Positive operators on three qubits: is AB + BA ≥ 0?

X, Y, Z are Pauli matrices, and a string is a product of them. Show that A and B are nonnegative, and decide whether AB + BA ≥ 0, as it would be for numbers.
  (a) A = 8 + 4X₂ − 2Z₁X₂ + 3Y₂Y₃; B = 5 − 4X₁X₃ − X₂Z₃
  (b) A = 5 − 2X₂ − 2Z₁X₂ + Y₂Y₃; B = 5 − 3X₁X₃ − 3X₂Z₃
  (c) A = 8 − 3X₂ + 3Z₁X₂ + Y₂Y₃; B = 3 + 2X₁X₃ + 2X₂Z₃
  (d) A = 7 − 2X₂ + 3Z₁X₂ − 3Y₂Y₃; B = 3 + 2X₁X₃ + X₂Z₃

Bounds are rounded outwards (lower ones down, upper ones up).

(a) A sum Σ aP of mutually anticommuting strings squares to Σ a², so it is at least −√(Σ a²). Splitting the terms into such groups,
  4X₂ + 3Y₂Y₃ ≥ −√(16 + 9) = −5
  −2Z₁X₂ ≥ −2
and A ≥ 1. Likewise
  −4X₁X₃ − X₂Z₃ ≥ −√(16 + 1) = −√17
and B ≥ 5 − √17 ≥ 0.87. If A and B commuted, that would settle it. But AB − BA = 16iY₁X₂X₃ + 24iX₁Y₂Z₃.

Anticommuting pairs drop out of the symmetric product: AB + BA = 80 − 32X₁X₂X₃ − 8Z₃ + 40X₂ + 4Z₁Z₃ − 20Z₁X₂ − 6Z₂X₃ + 30Y₂Y₃ − 64X₁X₃ − 16X₂Z₃. The question is whether M = AB + BA = 80 + 2H is nonnegative, where H = −16X₁X₂X₃ − 4Z₃ + 20X₂ + 2Z₁Z₃ − 10Z₁X₂ − 3Z₂X₃ + 15Y₂Y₃ − 32X₁X₃ − 8X₂Z₃.

Take the state (unnormalized, with Z = 1 on ↑):
  2|↑↑↑⟩ + 3|↑↑↓⟩ + 2|↑↓↑⟩ − 3|↑↓↓⟩ + 7|↓↑↑⟩ + 3|↓↑↓⟩ − 7|↓↓↑⟩ + 2|↓↓↓⟩ on sites 1, 2 and 3, with ⟨X₂⟩ = −96/137, ⟨Z₃⟩ = 75/137, ⟨X₁X₃⟩ = 104/137, ⟨Z₁X₂⟩ = 76/137, ⟨Z₁Z₃⟩ = −95/137, ⟨X₂Z₃⟩ = −84/137, ⟨Y₂Y₃⟩ = −46/137, ⟨Z₂X₃⟩ = 94/137, ⟨X₁X₂X₃⟩ = −64/137
This gives ⟨H⟩ = −16·(−64/137) − 4·(75/137) + 20·(−96/137) + 2·(−95/137) − 10·(76/137) − 3·(94/137) + 15·(−46/137) − 32·(104/137) − 8·(−84/137) = −5774/137 ≤ −42.1459. Then ⟨M⟩ = 80 + 2·(−5774/137) = −588/137 ≤ −4.2919, so the inequality is false. M's least eigenvalue (uncertified) is about −4.480.

(b) Grouping the terms,
  −2Z₁X₂ + Y₂Y₃ ≥ −√(4 + 1) = −√5
  −2X₂ ≥ −2
and A ≥ 3 − √5 ≥ 0.76. Likewise
  −3X₁X₃ − 3X₂Z₃ ≥ −√(9 + 9) = −3√2
and B ≥ 5 − 3√2 ≥ 0.75. But AB − BA = 12iY₁X₂X₃ + 6iX₁Y₂Z₃.

Now AB + BA = 50 + 12X₁X₂X₃ + 12Z₃ − 20X₂ + 12Z₁Z₃ − 20Z₁X₂ − 6Z₂X₃ + 10Y₂Y₃ − 30X₁X₃ − 30X₂Z₃. The question is whether M = AB + BA = 50 + 2H is nonnegative, where H = 6X₁X₂X₃ + 6Z₃ − 10X₂ + 6Z₁Z₃ − 10Z₁X₂ − 3Z₂X₃ + 5Y₂Y₃ − 15X₁X₃ − 15X₂Z₃.

Take the state:
  |↑↑↑⟩ + 6|↑↑↓⟩ − |↑↓↑⟩ + 6|↑↓↓⟩ + 5|↓↑↑⟩ + |↓↑↓⟩ + 5|↓↓↑⟩ − |↓↓↓⟩ on sites 1, 2 and 3, with ⟨X₂⟩ = 59/63, ⟨Z₃⟩ = ⟨X₂Z₃⟩ = −11/63, ⟨X₁X₃⟩ = 62/63, ⟨Z₁X₂⟩ = 11/63, ⟨Z₁Z₃⟩ = −59/63, ⟨Y₂Y₃⟩ = −2/63, ⟨Z₂X₃⟩ = 22/63, ⟨X₁X₂X₃⟩ = 58/63
This gives ⟨H⟩ = 6·(58/63) + 6·(−11/63) − 10·(59/63) + 6·(−59/63) − 10·(11/63) − 3·(22/63) + 5·(−2/63) − 15·(62/63) − 15·(−11/63) = −1613/63 ≤ −25.6031. Then ⟨M⟩ = 50 + 2·(−1613/63) = −76/63 ≤ −1.2063, so the inequality is false. M's least eigenvalue is about −1.217.

(c) Grouping the terms,
  3Z₁X₂ + Y₂Y₃ ≥ −√(9 + 1) = −√10
  −3X₂ ≥ −3
and A ≥ 5 − √10 ≥ 1.83. Likewise
  2X₁X₃ + 2X₂Z₃ ≥ −√(4 + 4) = −2√2
and B ≥ 3 − 2√2 ≥ 0.17. But AB − BA = 12iY₁X₂X₃ − 4iX₁Y₂Z₃.

Now AB + BA = 48 − 12X₁X₂X₃ − 12Z₃ − 18X₂ + 12Z₁Z₃ + 18Z₁X₂ + 4Z₂X₃ + 6Y₂Y₃ + 32X₁X₃ + 32X₂Z₃. The question is whether M = AB + BA = 48 + 2H is nonnegative, where H = −6X₁X₂X₃ − 6Z₃ − 9X₂ + 6Z₁Z₃ + 9Z₁X₂ + 2Z₂X₃ + 3Y₂Y₃ + 16X₁X₃ + 16X₂Z₃.

Take these blocks side by side:
  |↑↓⟩ − |↓↑⟩ on sites 1 and 3, with ⟨Z₁⟩ = ⟨X₃⟩ = ⟨Y₃⟩ = ⟨Z₃⟩ = 0, ⟨X₁X₃⟩ = ⟨Z₁Z₃⟩ = −1
  |↑⟩ + |↓⟩ on site 2, with ⟨X₂⟩ = 1, ⟨Y₂⟩ = ⟨Z₂⟩ = 0
A term's mean is the product of its parts' means in the blocks. This gives ⟨H⟩ = −6·(−1) − 9 + 6·(−1) + 16·(−1) = −25. Then ⟨M⟩ = 48 + 2·(−25) = −2, so the inequality is false. M's least eigenvalue is about −2.503.

(d) Grouping the terms,
  3Z₁X₂ − 3Y₂Y₃ ≥ −√(9 + 9) = −3√2
  −2X₂ ≥ −2
and A ≥ 5 − 3√2 ≥ 0.75. Likewise
  2X₁X₃ + X₂Z₃ ≥ −√(4 + 1) = −√5
and B ≥ 3 − √5 ≥ 0.76. But AB − BA = 12iY₁X₂X₃ + 12iX₁Y₂Z₃.

Now AB + BA = 42 − 8X₁X₂X₃ − 4Z₃ − 12X₂ + 6Z₁Z₃ + 18Z₁X₂ − 6Z₂X₃ − 18Y₂Y₃ + 28X₁X₃ + 14X₂Z₃. The question is whether M = AB + BA = 42 + 2H is nonnegative, where H = −4X₁X₂X₃ − 2Z₃ − 6X₂ + 3Z₁Z₃ + 9Z₁X₂ − 3Z₂X₃ − 9Y₂Y₃ + 14X₁X₃ + 7X₂Z₃.

Take the state:
  |↑↑↑⟩ + 3|↑↑↓⟩ − |↑↓↑⟩ + 3|↑↓↓⟩ − 6|↓↑↑⟩ − 2|↓↑↓⟩ − 6|↓↓↑⟩ + 2|↓↓↓⟩ on sites 1, 2 and 3, with ⟨X₂⟩ = 4/5, ⟨Z₃⟩ = 12/25, ⟨X₁X₃⟩ = ⟨Z₁Z₃⟩ = −4/5, ⟨Z₁X₂⟩ = −12/25, ⟨X₂Z₃⟩ = ⟨Z₂X₃⟩ = 3/5, ⟨Y₂Y₃⟩ = 9/25, ⟨X₁X₂X₃⟩ = −16/25
This gives ⟨H⟩ = −4·(−16/25) − 2·(12/25) − 6·(4/5) + 3·(−4/5) + 9·(−12/25) − 3·(3/5) − 9·(9/25) + 14·(−4/5) + 7·(3/5) = −21.96. Then ⟨M⟩ = 42 + 2·(−21.96) = −1.92, so the inequality is false. M's least eigenvalue is about −2.003.